Order of two Bloch levels at X in a tetragonal lattice with space group P4̄2c

A particle in the infinite continuum has H = −∇² + V, with

V = 0.2 C₁ − 0.2 C₂ + 0.2 C₃
C₁ = cos x + cos y
C₂ = cos x sin z − cos y sin z
C₃ = sin x sin y sin 2z

The coordinates are the phases bᵢ·r of the cell's reciprocal basis, so ∇² = ∂x² + ∂y² + 1.5∂z², with energies in units of ħ²b₁²/2m. Reciprocal vectors G = (h, j, l) have integer entries, and |G|² = h² + j² + 1.5l².

At Bloch vector k = (1/2, 0, 0), sector A is even under (x, y, z) → (−x, −y, z) and (−x, y, −z + π). Sector B is odd under (−x, −y, z) and (−x, y, −z + π). Bound their lowest levels, E_A and E_B, and Δ = E_B − E_A.

Bounds are rounded outwards (lower ones down, upper ones up), and each term in a sum's upper bound is rounded up. Percentages and bounds on Δ come from the printed numbers.

Term by term V ≥ −(0.2×2 + 0.2×2 + 0.2×1) = −1, and subdividing the cell proves V ≥ v = −0.418.

Sector A has symmetrized waves of kinetic energy 0.25, 1.25, 1.75, …, of which eight are needed.

function | kinetic energy t | mean square
f₁ = cos(x/2) | 0.25 | 1/2
f₂ = cos(x/2) cos y | 1.25 | 1/4
f₃ = cos(x/2) sin z | 1.75 | 1/4
f₄ = cos(3x/2) | 2.25 | 1/2
f₅ = cos(x/2) cos y sin z | 2.75 | 1/8
f₆ = cos(3x/2) sin z | 3.75 | 1/4
f₇ = sin(x/2) sin y sin 2z | 7.25 | 1/8
f₈ = sin(3x/2) sin y sin 2z | 9.25 | 1/8

C₁f₁ = (1/2) f₁ + f₂ + (1/2) f₄
C₂f₁ = (1/2) f₃ − f₅ + (1/2) f₆
C₃f₁ = (1/2) f₇ + (1/2) f₈
Vf₁ = 0.1 f₁ + 0.2 f₂ − 0.1 f₃ + 0.1 f₄ + 0.2 f₅ − 0.1 f₆ + 0.1 f₇ + 0.1 f₈

So f₁ has energy θ = 0.25 + 0.1 = 0.35, and squared couplings (after normalization) w₂ = 0.2²/2 = 0.02, w₃ = 0.1²/2 = 0.005, w₄ = 0.1² = 0.01, w₅ = 0.2²/4 = 0.01, w₆ = 0.1²/2 = 0.005, w₇ = 0.1²/4 = 0.0025 and w₈ = 0.1²/4 = 0.0025. Orthogonal to f₁, H ≥ t + v ≥ 1.25 − 0.418 = 0.832. By the Schur complement, any E below 0.832 with Σ w/(t + v − E) ≤ θ − E is a lower bound. At E = 0.293 the sum is 0.02/0.539 + 0.005/1.039 + 0.01/1.539 + 0.01/2.039 + 0.005/3.039 + 0.0025/6.539 + 0.0025/8.539 ≤ 0.0372 + 0.0049 + 0.0065 + 0.0050 + 0.0017 + 0.0004 + 0.0003 = 0.0560, and θ − E = 0.057, so E_A ≥ 0.293. Temple's inequality, with variance Σw = 0.055 and the second level at least 0.832, gives 0.35 − 0.055/0.482 ≥ 0.235. V averages 0.1 in f₂, so f₁ + u f₂ has energy (0.35 + 0.2 u + 0.675 u²)/(1 + 0.5 u²), and u = −0.2 gives E_A ≤ 0.331.

Sector B starts at t = 0.25, 1.25, 1.75, …, of which eight are needed.

function | t | mean square
g₁ = sin(x/2) | 0.25 | 1/2
g₂ = sin(x/2) cos y | 1.25 | 1/4
g₃ = sin(x/2) sin z | 1.75 | 1/4
g₄ = sin(3x/2) | 2.25 | 1/2
g₅ = sin(x/2) cos y sin z | 2.75 | 1/8
g₆ = sin(3x/2) sin z | 3.75 | 1/4
g₇ = cos(x/2) sin y sin 2z | 7.25 | 1/8
g₈ = cos(3x/2) sin y sin 2z | 9.25 | 1/8

C₁g₁ = −(1/2) g₁ + g₂ + (1/2) g₄
C₂g₁ = −(1/2) g₃ − g₅ + (1/2) g₆
C₃g₁ = (1/2) g₇ − (1/2) g₈
Vg₁ = −0.1 g₁ + 0.2 g₂ + 0.1 g₃ + 0.1 g₄ + 0.2 g₅ − 0.1 g₆ + 0.1 g₇ − 0.1 g₈

Here θ = 0.25 − 0.1 = 0.15, and w₂ = 0.2²/2 = 0.02, w₃ = 0.1²/2 = 0.005, w₄ = 0.1² = 0.01, w₅ = 0.2²/4 = 0.01, w₆ = 0.1²/2 = 0.005, w₇ = 0.1²/4 = 0.0025 and w₈ = 0.1²/4 = 0.0025. E must stay below 1.25 − 0.418 = 0.832. At E = 0.105 the sum is 0.02/0.727 + 0.005/1.227 + 0.01/1.727 + 0.01/2.227 + 0.005/3.227 + 0.0025/6.727 + 0.0025/8.727 ≤ 0.0276 + 0.0041 + 0.0058 + 0.0045 + 0.0016 + 0.0004 + 0.0003 = 0.0443, and θ − E = 0.045, so E_B ≥ 0.105. Temple's inequality, with variance Σw = 0.055, gives 0.15 − 0.055/0.682 ≥ 0.069. V averages −0.1 in g₂, so g₁ + u g₂ has energy (0.15 + 0.2 u + 0.575 u²)/(1 + 0.5 u²), and u = −0.2 gives E_B ≤ 0.131.

So far −0.226 ≤ Δ ≤ −0.162, which already puts B lower. Now let P project on a sector's n functions of least kinetic energy, listed above or not. Ritz's upper bound ignores the rest. Schur's lower bound keeps the couplings to them, but lowers V to −0.418 among them. Aronszajn's lowers W = V + 0.418 ≥ 0 to WP(PWP)⁻¹PW, and also bounds the second level, which Temple's inequality needs.

sector | n | Ritz (upper) | Schur | Aronszajn | Temple | (upper − best lower)/splitting | time
A | 1 | 0.350 | 0.294 | 0.299 | 0.249 | 26% | 4 ms
A | 3 | 0.326 | 0.310 | 0.311 | 0.293 | 7.7% | 4 ms
A | 7 | 0.3157 | 0.3134 | 0.3134 | 0.3059 | 1.2% | 4 ms
A | 16 | 0.31430 | 0.31358 | 0.31358 | 0.30917 | 0.37% | 6 ms
A | 36 | 0.3136286 | 0.3136242 | 0.3136243 | 0.3135760 | 0.0022% | 10 ms
A | 80 | 0.31362447 | 0.31362439 | 0.31362439 | 0.31362314 | 4.1×10⁻⁵% | 21 ms
B | 1 | 0.150 | 0.105 | 0.111 | 0.077 | 20% | 4 ms
B | 3 | 0.129 | 0.116 | 0.117 | 0.099 | 6.1% | 5 ms
B | 7 | 0.1206 | 0.1181 | 0.1181 | 0.1101 | 1.3% | 5 ms
B | 16 | 0.11894 | 0.11831 | 0.11832 | 0.11426 | 0.32% | 6 ms
B | 36 | 0.1183491 | 0.1183455 | 0.1183455 | 0.1183056 | 0.0018% | 8 ms

Hence −0.19527897 ≤ Δ ≤ −0.19527529, and B is lower. Among all the levels at this k (uncertified), E_A is band 2 and E_B is band 1.

First-order perturbation theory gives Δ = −0.2. Second order gives 0.35 − 0.02/1 − 0.005/1.5 − 0.01/2 − 0.01/2.5 − 0.005/3.5 − 0.0025/7 − 0.0025/9 ≈ 0.3156 for A, which is provably too high, by about 1.0% of |Δ|. For B it gives 0.15 − 0.02/1 − 0.005/1.5 − 0.01/2 − 0.01/2.5 − 0.005/3.5 − 0.0025/7 − 0.0025/9 ≈ 0.1156, which is provably too low, by about 1.4% of |Δ|.

Against E_A ≈ 0.313624, at n = 7 the Ritz value, 0.315606, is 0.001982 too high and the Schur bound, 0.313413, is 0.000211 too low. The omitted part of the state has mean kinetic energy 4.6 and mean potential −0.02 (uncertified), where the bound assumes −0.418. Giving every omitted function the least of their kinetic energies, 3.75, makes the Schur bound 0.312334, which multiplies its error by 6.1. Using the floor −1 instead makes the Schur bound 0.313006, which multiplies its error by 2.9.